Solvable potentials from below for an inverse-square-plus-cubic potential in three dimensions

A particle in three dimensions has H = −∇² + V with V = 2r³ + 4/r² (ħ²/2m = 1). E₀ < E₁ < … are its levels with angular momentum ℓ = 1. Bound the first levels from below, each by its own solvable potential, and enclose the spacing E₁ − E₀.

Bounds are rounded outwards (lower ones down, upper ones up). Percentages and bounds on E₁ − E₀ come from the rounded numbers as printed.

Writing ψ = rYf(r), with Y a spherical harmonic, makes f a radial function in 5 dimensions, with ∇²f = f″ + 4f′/r and weight r⁴.

By the min–max principle, V ≥ V₀ + C everywhere puts each level at least C above the matching level of V₀. The best V₀ can differ for each n.

Level n = 0. The isotonic potential V₀ = 4r² + 4/r² has levels eₙ = 2(4n + 7). Since
  V − V₀ + 19/8 = 2r³ − 4r² + 19/8 = (r − 4/3)²(2r + 4/3) + 1/216 ≥ 0
min–max gives E₀ ≥ 14 − 19/8 = 93/8.

Level n = 1. The isotonic potential V₀ = 81r²/16 + 4/r² has levels eₙ = (9/4)(4n + 7). Since
  V − V₀ + 29/6 = 2r³ − 81r²/16 + 29/6 = (r − 5/3)²(2r + 97/78) + (75/208)(r − 88/45)² ≥ 0
min–max gives E₁ ≥ 99/4 − 29/6 = 239/12.

Level n = 2. The isotonic potential V₀ = 49r²/9 + 4/r² has levels eₙ = (7/3)(4n + 7). Since
  V − V₀ + 6 = 2r³ − 49r²/9 + 6 = (r − 9/5)²(2r + 67/45) + (4/15)(r − 21/10)² ≥ 0
min–max gives E₂ ≥ 35 − 6 = 29.

Upper bounds. The eigenvalues of H on any two-dimensional subspace, its Ritz values, lie above E₀ and E₁ in turn. Take φ = r⁵ e^(−6r) and the orthogonal χ = (r − 5/4)φ. Matrix elements are taken as (g, Hh) = ∫(g′h′ + Vgh). Averaging over the normalized φ², ⟨rⁿ⁺¹⟩/⟨rⁿ⟩ = (n + 15)/12, so ⟨1/r²⟩ = 72/91, ⟨1/r⟩ = 6/7, ⟨r⟩ = 5/4, ⟨r²⟩ = 5/3, ⟨r³⟩ = 85/36, ⟨r⁴⟩ = 85/24 and ⟨r⁵⟩ = 1615/288. Then
  (φ, Hφ) = ⟨2r³ + 36 − 60/r + 29/r²⟩ = 85/18 + 36 − 360/7 + 2088/91 = 20047/1638
  (φ, Hχ) = ⟨2r⁴ − 5r³/2 + 36r − 111 + 109/r − 145/(4r²)⟩ = 85/12 − 425/72 + 45 − 111 + 654/7 − 2610/91 = −473/6552
  (χ, Hχ) = ⟨2r⁵ − 5r⁴ + 25r³/8 + 36r² − 162r + 1045/4 − 715/(4r) + 725/(16r²)⟩ = 1615/144 − 425/24 + 2125/288 + 60 − 405/2 + 1045/4 − 2145/14 + 6525/182 = 19855/8736
  ‖χ‖² = ⟨r² − 5r/2 + 25/16⟩ = 5/3 − 25/8 + 25/16 = 5/48
The Ritz values solve (E − 20047/1638)(E − 3971/182) = 223729/4471740, so E₀ ≤ 27893/1638 − √((3923/819)² + 223729/4471740) < 12.24 and E₁ ≤ 27893/1638 + √((3923/819)² + 223729/4471740) < 21.83.

So 11.62 ≤ E₀ ≤ 12.24 and 19.91 ≤ E₁ ≤ 21.83, which gives 7.67 ≤ E₁ − E₀ ≤ 10.21. Numerically (not certified) the levels are 12.072, 21.241 and 31.047, so the lower bounds 11.62, 19.91 and 29.00 miss by 4.9%, 15% and 22% of the first spacing.